Temple's inequality for a particle on the 4-sphere

(a) A particle on the unit 4-sphere has H = −∇² + V with V = cos θ + 2 cos²θ + cos³θ (ħ²/2m = 1), where θ is the angle from a pole. E₀ is its lowest energy. Enclose E₀ from the mean and variance of H in simple states, with a proved bound on the next level.
(b) As in (a), with V = cos θ + 6 cos²θ + cos³θ.
(c) As in (a), with V = cos θ + 16 cos²θ + cos³θ.

Bounds are rounded outwards (lower ones down, upper ones up), and energy variances are rounded up. Gaps and percentages come from the rounded numbers as printed.

(a) The ground state has no node, so work among functions of θ alone. Here ∇²ψ = ψ″ + 3ψ′ cot θ, with weight sin³θ. With c = cos θ ∈ [−1, 1], V = c³ + 2c² + c.

Let E₁ be the next level in this sector. Without V, level n is n(n + 3). Since
  V + 1/6 = c³ + 2c² + c + 1/6 = (c + 1/3)²(c + 4/3) + 1/54 ≥ 0
min–max gives E₁ ≥ 4 − 1/6 = 23/6.

If E₁ ≥ ρ, then (H − E₀)(H − ρ) ≥ 0, so a state of mean energy η < ρ and variance σ² gives Temple's bounds η − σ²/(ρ − η) ≤ E₀ ≤ η. Take ρ = 23/6.

For ψ = 1 − c/4, Hψ = −c⁴/4 + c³/2 + 7c²/4. Averaging over the normalized measure, ⟨cⁿ⁺²⟩/⟨cⁿ⟩ = (n + 1)/(n + 5) and odd moments vanish, so ⟨c²⟩ = 1/5, ⟨c⁴⟩ = 3/35, ⟨c⁶⟩ = 1/21 and ⟨c⁸⟩ = 1/33. Then
  ‖ψ‖² = ⟨c²/16 − c/2 + 1⟩ = 1/80 + 1 = 81/80
  (ψ, Hψ) = ⟨c⁵/16 − 3c⁴/8 + c³/16 + 7c²/4⟩ = −9/280 + 7/20 = 89/280
  ‖Hψ‖² = ⟨c⁸/16 − c⁷/4 − 5c⁶/8 + 7c⁵/4 + 49c⁴/16⟩ = 1/528 − 5/168 + 21/80 = 271/1155
so η = (89/280)/(81/80) = 178/567 and σ² = (271/1155)/(81/80) − (178/567)² < 0.134. Thus E₀ ≥ 178/567 − 0.134/(23/6 − 178/567) > 0.27585.

For ψ = 1 − 7c/24 − c²/8, Hψ = −c⁵/8 − 13c⁴/24 + 7c³/24 + 11c²/24 − c/6 + 1/4. With ⟨c¹⁰⟩ = 3/143 as well,
  ‖ψ‖² = ⟨c⁴/64 + 7c³/96 − 95c²/576 − 7c/12 + 1⟩ = 3/2240 − 19/576 + 1 = 9761/10080
  (ψ, Hψ) = ⟨c⁷/64 + 5c⁶/48 − c⁵/288 − 197c⁴/288 + 103c³/576 + 137c²/288 − 23c/96 + 1/4⟩ = 5/1008 − 197/3360 + 137/1440 + 1/4 = 1469/5040
  ‖Hψ‖² = ⟨c¹⁰/64 + 13c⁹/96 + 127c⁸/576 − 31c⁷/72 − 71c⁶/192 + 37c⁵/96 − 91c⁴/576 − c³/144 + 37c²/144 − c/12 + 1/16⟩ = 3/9152 + 127/19008 − 71/4032 − 13/960 + 37/720 + 1/16 = 12128/135135
so η = (1469/5040)/(9761/10080) = 2938/9761 and σ² = (12128/135135)/(9761/10080) − (2938/9761)² < 0.00209. Thus E₀ ≥ 2938/9761 − 0.00209/(23/6 − 2938/9761) > 0.30040.

So 0.30040 ≤ E₀ ≤ 0.30100, a gap of 0.13% of the zero-point energy (0.449). Numerically (uncertified) E₀ ≈ 0.300860. On the same scale the lower bounds 0.27585 and 0.30040 miss it by 5.6% and 0.10%, and the upper bounds 0.31394 and 0.30100 by 2.9% and 0.031%. By Eckart's inequality the last state has a squared overlap of at least (ρ − η)/(ρ − E₀) ≥ (206875/58566)/(23/6 − 0.3004) ≥ 0.99983 with the true one.

(b) With c = cos θ ∈ [−1, 1], V = c³ + 6c² + c.

Without V, level n is n(n + 3). Since
  V + 1/8 = c³ + 6c² + c + 1/8 = 2(c + 1/4)² + c²(c + 4) ≥ 0
min–max gives E₁ ≥ 4 − 1/8 = 31/8.

Take ρ = 31/8.

For ψ = 1, Hψ = c³ + 6c² + c. Averaging over the normalized measure, ⟨cⁿ⁺²⟩/⟨cⁿ⟩ = (n + 1)/(n + 5) and odd moments vanish, so ⟨c²⟩ = 1/5, ⟨c⁴⟩ = 3/35 and ⟨c⁶⟩ = 1/21. Then
  (ψ, Hψ) = ⟨c³ + 6c² + c⟩ = 6/5
  ‖Hψ‖² = ⟨c⁶ + 12c⁵ + 38c⁴ + 12c³ + c²⟩ = 1/21 + 114/35 + 1/5 = 368/105
so η = 6/5 and σ² = 368/105 − (6/5)² = 1084/525. Thus E₀ ≥ 6/5 − (1084/525)/(31/8 − 6/5) = 962/2247 > 0.4281.

For ψ = 1 − c/5 − 2c²/5, (H − 1)ψ = −2c⁵/5 − 13c⁴/5 − 3c³/5 + 11c²/5 + 2c/5 − 1/5. With ⟨c⁸⟩ = 1/33 and ⟨c¹⁰⟩ = 3/143 as well,
  ‖ψ‖² = ⟨4c⁴/25 + 4c³/25 − 19c²/25 − 2c/5 + 1⟩ = 12/875 − 19/125 + 1 = 754/875
  (ψ, (H − 1)ψ) = ⟨4c⁷/25 + 28c⁶/25 + 9c⁵/25 − 84c⁴/25 − 6c³/5 + 11c²/5 + 11c/25 − 1/5⟩ = 4/75 − 36/125 + 11/25 − 1/5 = 2/375
  ‖(H − 1)ψ‖² = ⟨4c¹⁰/25 + 52c⁹/25 + 181c⁸/25 + 34c⁷/25 − 57c⁶/5 − 114c⁵/25 + 27c⁴/5 + 2c³ − 18c²/25 − 4c/25 + 1/25⟩ = 12/3575 + 181/825 − 19/35 + 81/175 − 18/125 + 1/25 = 2078/53625
so η = 1 + (2/375)/(754/875) = 1138/1131 and σ² = (2078/53625)/(754/875) − (7/1131)² < 0.045. Thus E₀ ≥ 1138/1131 − 0.045/(31/8 − 1138/1131) > 0.9905.

So 0.9905 ≤ E₀ ≤ 1.0062, a gap of 1.5% of the zero-point energy (1.05). Numerically (uncertified) E₀ ≈ 1.00364. On the same scale the lower bounds 0.4281 and 0.9905 miss it by 55% and 1.3%, and the upper bounds 1.2000 and 1.0062 by 19% and 0.24%. By Eckart's inequality the last state has a squared overlap of at least (ρ − η)/(ρ − E₀) ≥ (25957/9048)/(31/8 − 0.9905) ≥ 0.9945 with the true one.

(c) With c = cos θ ∈ [−1, 1], V = c³ + 16c² + c.

Without V, level n is n(n + 3). Since
  V + 1/8 = c³ + 16c² + c + 1/8 = 2(c + 1/4)² + c²(c + 14) ≥ 0
min–max gives E₁ ≥ 4 − 1/8 = 31/8.

Take ρ = 31/8.

For ψ = 1, Hψ = c³ + 16c² + c. Averaging over the normalized measure, ⟨cⁿ⁺²⟩/⟨cⁿ⟩ = (n + 1)/(n + 5) and odd moments vanish, so ⟨c²⟩ = 1/5, ⟨c⁴⟩ = 3/35 and ⟨c⁶⟩ = 1/21. Then
  (ψ, Hψ) = ⟨c³ + 16c² + c⟩ = 16/5
  ‖Hψ‖² = ⟨c⁶ + 32c⁵ + 258c⁴ + 32c³ + c²⟩ = 1/21 + 774/35 + 1/5 = 2348/105
so η = 16/5 and σ² = 2348/105 − (16/5)² = 6364/525. Thus E₀ ≥ 16/5 − (6364/525)/(31/8 − 16/5) = −8368/567 > −14.76.

For ψ = 1 − 3c²/4, (H − 2)ψ = −3c⁵/4 − 12c⁴ + c³/4 + 10c² + c − 1/2. With ⟨c⁸⟩ = 1/33 and ⟨c¹⁰⟩ = 3/143 as well,
  ‖ψ‖² = ⟨9c⁴/16 − 3c²/2 + 1⟩ = 27/560 − 3/10 + 1 = 419/560
  (ψ, (H − 2)ψ) = ⟨9c⁷/16 + 9c⁶ − 15c⁵/16 − 39c⁴/2 − c³/2 + 83c²/8 + c − 1/2⟩ = 3/7 − 117/70 + 83/40 − 1/2 = 93/280
  ‖(H − 2)ψ‖² = ⟨9c¹⁰/16 + 18c⁹ + 1149c⁸/8 − 21c⁷ − 3863c⁶/16 − 73c⁵/4 + 225c⁴/2 + 79c³/4 − 9c² − c + 1/4⟩ = 27/2288 + 383/88 − 3863/336 + 135/14 − 9/5 + 1/4 = 2059/2145
so η = 2 + (93/280)/(419/560) = 1024/419 and σ² = (2059/2145)/(419/560) − (186/419)² < 1.09. Thus E₀ ≥ 1024/419 − 1.09/(31/8 − 1024/419) > 1.68.

So 1.68 ≤ E₀ ≤ 2.45, a gap of 32% of the zero-point energy (2.39). Numerically (uncertified) E₀ ≈ 2.373. On the same scale the lower bounds −14.76 and 1.68 miss it by 717% and 29%, and the upper bounds 3.20 and 2.45 by 35% and 3.2%. By Eckart's inequality the last state has a squared overlap of at least (ρ − η)/(ρ − E₀) ≥ (4797/3352)/(31/8 − 1.68) ≥ 0.65 with the true one.